The three lowest ⁴S levels of Si¹¹⁺, by Lehmann's method

Si¹¹⁺ has three electrons around a clamped point nucleus of charge Z = 14. In the continuum, H = Σᵢ(pᵢ²/2 − 14/rᵢ) + Σᵢ<ⱼ 1/rᵢⱼ hartree. The sector ⁴S has spin 3/2, L = 0 and even parity, with multiplets at E₁ ≤ E₂ ≤ …. Enclose E₁, E₂ and E₃.

Bounds and ranges are rounded outwards (lower ends down, upper ends up), with c and η rounded up. Gaps and the last table's ranges come from the printed numbers.

For a large nuclear charge Z, first-order perturbation theory gives:
order as Z → ∞ | configuration | energy | at Z = 14
1 | 93.8% 1s2s3s and 6.2% 1s2p3p | −(49/72)Z² + 0.3539Z | −128.43
2 | 93.8% 1s2p3p and 6.2% 1s2s3s | −(49/72)Z² + 0.4242Z | −127.45
3 | 97.4% 1s2s4s and 2.6% 1s2p4p | −(21/32)Z² + 0.2909Z | −124.55
4 | 97.4% 1s2p4p and 2.6% 1s2s4s | −(21/32)Z² + 0.3414Z | −123.85

Lehmann's method needs a proved count of the ⁴S levels below some ρ. Bazley's inequality 1/r₁₂ ≥ P(P r₁₂ P)⁻¹P gives solvable Hamiltonians below H, where P projects on pairs from a set of hydrogenic and compact Slater-type orbitals. All omitted orbitals of each l are lowered to the first of them (marked ≥) and feel no repulsion, so the lowest state that uses one is infinitely degenerate, and caps every bound.
orbitals | states | cap (core + omitted orbitals) | E₁ ≥ | E₂ ≥ | E₃ ≥ | E₄ ≥
no repulsion | – | – | −133.389 | −133.389 | −128.625 | −128.625
1s–4s, 2p–4p | 16 | ³S + ≥5s at −124.079 | −128.989 | −128.264 | −125.059 | −124.543
1s–5s, 2p–5p + 5 compact | 155 | ³S + ≥6s at −122.657 | −128.616 | −127.808 | −124.725 | −124.118
1s–5s, 2p–5p, 3d + 25 compact | 1816 | ³S + ≥6s at −122.643 | −128.580 | −127.694 | −124.675 | −124.034
1s–8s, 2p–8p, 3d–4d + 25 compact | 3321 | ³S + ≥9s at −121.130 | −128.580 | −127.693 | −124.674 | −124.031

From above, 500 Gaussians exp(−Σ aᵢⱼ rᵢ·rⱼ), projected on ⁴S, give E₁ ≤ −128.57609, E₂ ≤ −127.68417 and E₃ ≤ −124.6701. E₁ and E₂ are at least 0.88 apart; E₂ and E₃ are at least 3.0 apart; E₃ and E₄ are at least 0.63 apart. So exactly three levels lie below ρ = −124.031.

If (H − x)(H − ρ)/(H + c) is negative on a j-dimensional trial space, with H + c > 0, at least j levels lie between x and ρ. For normalized Ritz vectors ψᵢ with values Uᵢ, the inverse is needed only on Rᵢ = (H − Uᵢ)ψᵢ, and only from above (Goerisch). Split H into kinetic and potential energy, T + V. In this sector H ≥ −128.58, so a dilation gives 0.84T + V ≥ −128.58/0.84. Hence H + c ≥ 0.16(T + 40) for c = 159.5 ≥ 0.16 × 40 + 128.58/0.84. Heat kernels then give a matrix η ≥ ⟨Rᵢ,(T + 40)⁻¹Rⱼ⟩. As (ρ + c)/0.16 ≤ 222, level i loses about 222ηᵢᵢ/(ρ − Uᵢ) while that is well below the spacings. Otherwise a higher vector's loss can drag down the levels beneath it. The proved bounds solve the whole 3×3 problem, in ball arithmetic.
20 Gaussians (0.8 s):
  U₁ = −128.365, ‖R₁‖² = 5640, η₁₁ = 0.202, proved E₁ ≥ −152.0
  U₂ = −127.266, ‖R₂‖² = 5410, η₂₂ = 0.294, proved E₂ ≥ −139.8
  U₃ = −124.418, ‖R₃‖² = 5580, η₃₃ = 0.223, proved E₃ ≥ −136.1
60 Gaussians (2.4 s):
  U₁ = −128.567, ‖R₁‖² = 1580, η₁₁ = 0.00761, proved E₁ ≥ −129.090
  U₂ = −127.658, ‖R₂‖² = 1560, η₂₂ = 0.0206, proved E₂ ≥ −128.94
  U₃ = −124.652, ‖R₃‖² = 1590, η₃₃ = 0.0136, proved E₃ ≥ −128.69
200 Gaussians (13 s):
  U₁ = −128.5758, ‖R₁‖² = 283, loss ≈ 222 × 2.98×10⁻⁴/4.54 = 0.015, proved E₁ ≥ −128.5905
  U₂ = −127.6833, ‖R₂‖² = 334, loss ≈ 222 × 9.00×10⁻⁴/3.65 = 0.055, proved E₂ ≥ −127.7379
  U₃ = −124.669, ‖R₃‖² = 295, loss ≈ 222 × 4.37×10⁻⁴/0.638 = 0.15, proved E₃ ≥ −124.821
500 Gaussians (90 s):
  U₁ = −128.57609, ‖R₁‖² = 75.0, loss ≈ 222 × 2.07×10⁻⁵/4.55 = 0.0010, proved E₁ ≥ −128.57711
  U₂ = −127.68417, ‖R₂‖² = 116, loss ≈ 222 × 6.81×10⁻⁵/3.65 = 0.0041, proved E₂ ≥ −127.68831
  U₃ = −124.6701, ‖R₃‖² = 74.5, loss ≈ 222 × 4.60×10⁻⁵/0.639 = 0.016, proved E₃ ≥ −124.6862

Lower bounds with 500 Gaussians, and gaps relative to binding energies of about 8.66, 7.77 and 4.75:
method | E₁ | E₂ | E₃
comparison Hamiltonian | −128.580 (0.045%) | −127.693 (0.11%) | −124.674 (0.082%)
Lehmann without the weight 1/(H + c) | −243 (1300%) | −160.2 (418%) | −143.4 (394%)
one vector, ρ = the next comparison level | −128.58057 (0.052%) | −127.68910 (0.063%) | −124.6862 (0.34%)
one vector, ρ = the bound just proved for the level above | −128.58055 (0.052%) | −127.68912 (0.064%) | −124.6862 (0.34%)
all three vectors together | −128.57711 (0.012%) | −127.68831 (0.053%) | −124.6862 (0.34%)
For E₁, moving ρ from −127.693 to −124.031 by including the higher vectors narrows the gap by a factor of 4.4.

The ⁴S continuum starts at the lowest ³S level of Si¹²⁺, which a separate calculation puts in [−119.9168, −119.9167]. The best enclosures follow, with each binding energy also written as 72/ν². The last two columns are the trial states', and uncertified.
i | Eᵢ | Eᵢ − E₁ | binding | ν | ⟨Σrᵢ⟩ | repulsion
1 | [−128.57711, −128.57609] | 0 | [8.6592, 8.6605] | [2.88333, 2.88355] | 1.59 | 4.669
2 | [−127.68831, −127.68417] | [0.8877, 0.8930] | [7.7673, 7.7717] | [3.04374, 3.04461] | 1.50 | 5.467
3 | [−124.674, −124.6701] | [3.9020, 3.9071] | [4.7533, 4.7573] | [3.8903, 3.8920] | 2.45 | 3.836